Three spins coupled to three boson modes

X and Z are Pauli matrices, a string is a product of them, and a₁, a₂ and a₃ annihilate bosons. Enclose the lowest eigenvalue E₀ of
  (a) H = −4X₁ − 4X₂ − X₃ + 2a₁†a₁ + (a₁ + a₁†)(2Z₁ + Z₂) + a₂†a₂ + (a₂ + a₂†)(2Z₁ − Z₂ + Z₃) + 2a₃†a₃ + (a₃ + a₃†)(Z₁ + 2Z₃)
  (b) H = −4X₁ − X₂ − 4X₃ + 4a₁†a₁ + (a₁ + a₁†)(Z₁ + 2Z₂) + a₂†a₂ + (a₂ + a₂†)(Z₁ + Z₂ + Z₃) + a₃†a₃ + (a₃ + a₃†)(−Z₁ − Z₃)
  (c) H = −2X₁ − 2X₂ − X₃ + a₁†a₁ + (a₁ + a₁†)(Z₁ + Z₂) + 4a₂†a₂ + (a₂ + a₂†)(2Z₁ + Z₂ + Z₃) + a₃†a₃ + (a₃ + a₃†)(Z₁ + 2Z₃)
  (d) H = −2X₁ − 2X₂ − 3X₃ + a₁†a₁ + (a₁ + a₁†)(Z₁ + 2Z₂) + a₂†a₂ + (a₂ + a₂†)(2Z₁ − Z₂ + Z₃) + a₃†a₃ + (a₃ + a₃†)(2Z₁ + Z₃)

Bounds are rounded outwards (lower ones down, upper ones up). Percentages come from the rounded numbers as printed.

(a) A mode of frequency ω that couples to a spin operator Q has ωa†a + (a + a†)Q = ω(a + Q/ω)†(a + Q/ω) − Q²/ω. The first term is nonnegative, and is dropped. Here Q²/ω is
  (2Z₁ + Z₂)²/2 = 5/2 + 2Z₁Z₂, for a₁
  (2Z₁ − Z₂ + Z₃)²/1 = 6 − 4Z₁Z₂ + 4Z₁Z₃ − 2Z₂Z₃, for a₂
  (Z₁ + 2Z₃)²/2 = 5/2 + 2Z₁Z₃, for a₃
so H ≥ −11 + K, with K = −4X₁ − 4X₂ − X₃ + 2Z₁Z₂ − 6Z₁Z₃ + 2Z₂Z₃. On any set of mutually anticommuting strings P, Σ⟨P⟩² ≤ 1, because the operator Σ⟨P⟩P has the mean Σ⟨P⟩² and squares to that same number. These inequalities can be added with weights. The weighted sets
  2 × {X₂, Z₁Z₂}
  4 × {X₁, Z₁Z₃}
  1 × {X₃, Z₁Z₃}
  2 × {X₂, Z₂Z₃}
add up to 4⟨X₁⟩² + 4⟨X₂⟩² + ⟨X₃⟩² + 2⟨Z₁Z₂⟩² + 5⟨Z₁Z₃⟩² + 2⟨Z₂Z₃⟩² ≤ 9. By Cauchy–Schwarz, with each squared coupling divided by its coefficient in that sum,
  ⟨K⟩² ≤ 9·(16/4 + 16/4 + 1 + 4/2 + 36/5 + 4/2) = 909/5,
so E₀ ≥ −24.4834.

For an upper bound, give the spins (⟨Z⟩, ⟨X⟩) = (0.96, 0.28), (−0.8, 0.6), (1, 0), so that ⟨Q⟩ is 1.12 for a₁, 3.72 for a₂ and 2.96 for a₃. A coherent state with a = −⟨Q⟩/ω adds −⟨Q⟩²/ω, and ⟨H⟩ = −4·0.28 − 4·0.6 − 0.5·1.2544 − 13.8384 − 0.5·8.7616 = −22.3664.

Hence −24.4834 ≤ E₀ ≤ −22.3664, a gap of 9.5% of the trial energy's depth below the mean over all spin states with no bosons (at 0).

(b) Here Q²/ω is
  (Z₁ + 2Z₂)²/4 = 5/4 + Z₁Z₂, for a₁
  (Z₁ + Z₂ + Z₃)²/1 = 3 + 2Z₁Z₂ + 2Z₁Z₃ + 2Z₂Z₃, for a₂
  (−Z₁ − Z₃)²/1 = 2 + 2Z₁Z₃, for a₃
so H ≥ −25/4 + K, with K = −4X₁ − X₂ − 4X₃ − 3Z₁Z₂ − 4Z₁Z₃ − 2Z₂Z₃. The weighted sets
  3 × {X₁, Z₁Z₂}
  1 × {X₁, Z₁Z₃}
  3 × {X₃, Z₁Z₃}
  1 × {X₂, Z₂Z₃}
  1 × {X₃, Z₂Z₃}
add up to 4⟨X₁⟩² + ⟨X₂⟩² + 4⟨X₃⟩² + 3⟨Z₁Z₂⟩² + 4⟨Z₁Z₃⟩² + 2⟨Z₂Z₃⟩² ≤ 9. By Cauchy–Schwarz,
  ⟨K⟩² ≤ 9·(16/4 + 1 + 16/4 + 9/3 + 16/4 + 4/2) = 162,
so E₀ ≥ −25/4 − 9√2 ≥ −18.9780.

For an upper bound, give the spins (⟨Z⟩, ⟨X⟩) = (−0.96, 0.28), (−1, 0), (−0.96, 0.28), so that ⟨Q⟩ is −2.96 for a₁, −2.92 for a₂ and 1.92 for a₃. Then ⟨H⟩ = −4·0.28 − 4·0.28 − 0.25·8.7616 − 8.5264 − 3.6864 = −16.6432.

Hence −18.9780 ≤ E₀ ≤ −16.6432, a gap of 14% of the trial energy's depth below the mean over all spin states with no bosons (at 0).

(c) Here Q²/ω is
  (Z₁ + Z₂)²/1 = 2 + 2Z₁Z₂, for a₁
  (2Z₁ + Z₂ + Z₃)²/4 = 3/2 + Z₁Z₂ + Z₁Z₃ + (1/2)Z₂Z₃, for a₂
  (Z₁ + 2Z₃)²/1 = 5 + 4Z₁Z₃, for a₃
so H ≥ −17/2 + K, with K = −2X₁ − 2X₂ − X₃ − 3Z₁Z₂ − 5Z₁Z₃ − (1/2)Z₂Z₃. The weighted sets
  5 × {X₂, Z₁Z₂}
  6 × {X₁, Z₁Z₃}
  3 × {X₃, Z₁Z₃}
  1 × {X₂, Z₂Z₃}
add up to 6⟨X₁⟩² + 6⟨X₂⟩² + 3⟨X₃⟩² + 5⟨Z₁Z₂⟩² + 9⟨Z₁Z₃⟩² + ⟨Z₂Z₃⟩² ≤ 15. By Cauchy–Schwarz,
  ⟨K⟩² ≤ 15·(4/6 + 4/6 + 1/3 + 9/5 + 25/9 + (1/4)/1) = 1169/12,
so E₀ ≥ −18.3700.

For an upper bound, give the spins (⟨Z⟩, ⟨X⟩) = (0.96, 0.28), (0.96, 0.28), (1, 0), so that ⟨Q⟩ is 1.92 for a₁, 3.88 for a₂ and 2.96 for a₃. Then ⟨H⟩ = −2·0.28 − 2·0.28 − 3.6864 − 0.25·15.0544 − 8.7616 = −17.3316.

Hence −18.3700 ≤ E₀ ≤ −17.3316, a gap of 6.0% of the trial energy's depth below the mean over all spin states with no bosons (at 0).

(d) Here Q²/ω is
  (Z₁ + 2Z₂)²/1 = 5 + 4Z₁Z₂, for a₁
  (2Z₁ − Z₂ + Z₃)²/1 = 6 − 4Z₁Z₂ + 4Z₁Z₃ − 2Z₂Z₃, for a₂
  (2Z₁ + Z₃)²/1 = 5 + 4Z₁Z₃, for a₃
so H ≥ −16 + K, with K = −2X₁ − 2X₂ − 3X₃ − 8Z₁Z₃ + 2Z₂Z₃. The weighted sets
  4 × {X₁, Z₁Z₃}
  6 × {X₃, Z₁Z₃}
  3 × {X₂, Z₂Z₃}
add up to 4⟨X₁⟩² + 3⟨X₂⟩² + 6⟨X₃⟩² + 10⟨Z₁Z₃⟩² + 3⟨Z₂Z₃⟩² ≤ 13. By Cauchy–Schwarz,
  ⟨K⟩² ≤ 13·(4/4 + 4/3 + 9/6 + 64/10 + 4/3) = 4511/30,
so E₀ ≥ −28.2625.

For an upper bound, give the spins (⟨Z⟩, ⟨X⟩) = (1, 0), (−0.96, 0.28), (0.96, 0.28), so that ⟨Q⟩ is −0.92 for a₁, 3.92 for a₂ and 2.96 for a₃. Then ⟨H⟩ = −2·0.28 − 3·0.28 − 0.8464 − 15.3664 − 8.7616 = −26.3744.

Hence −28.2625 ≤ E₀ ≤ −26.3744, a gap of 7.2% of the trial energy's depth below the mean over all spin states with no bosons (at 0).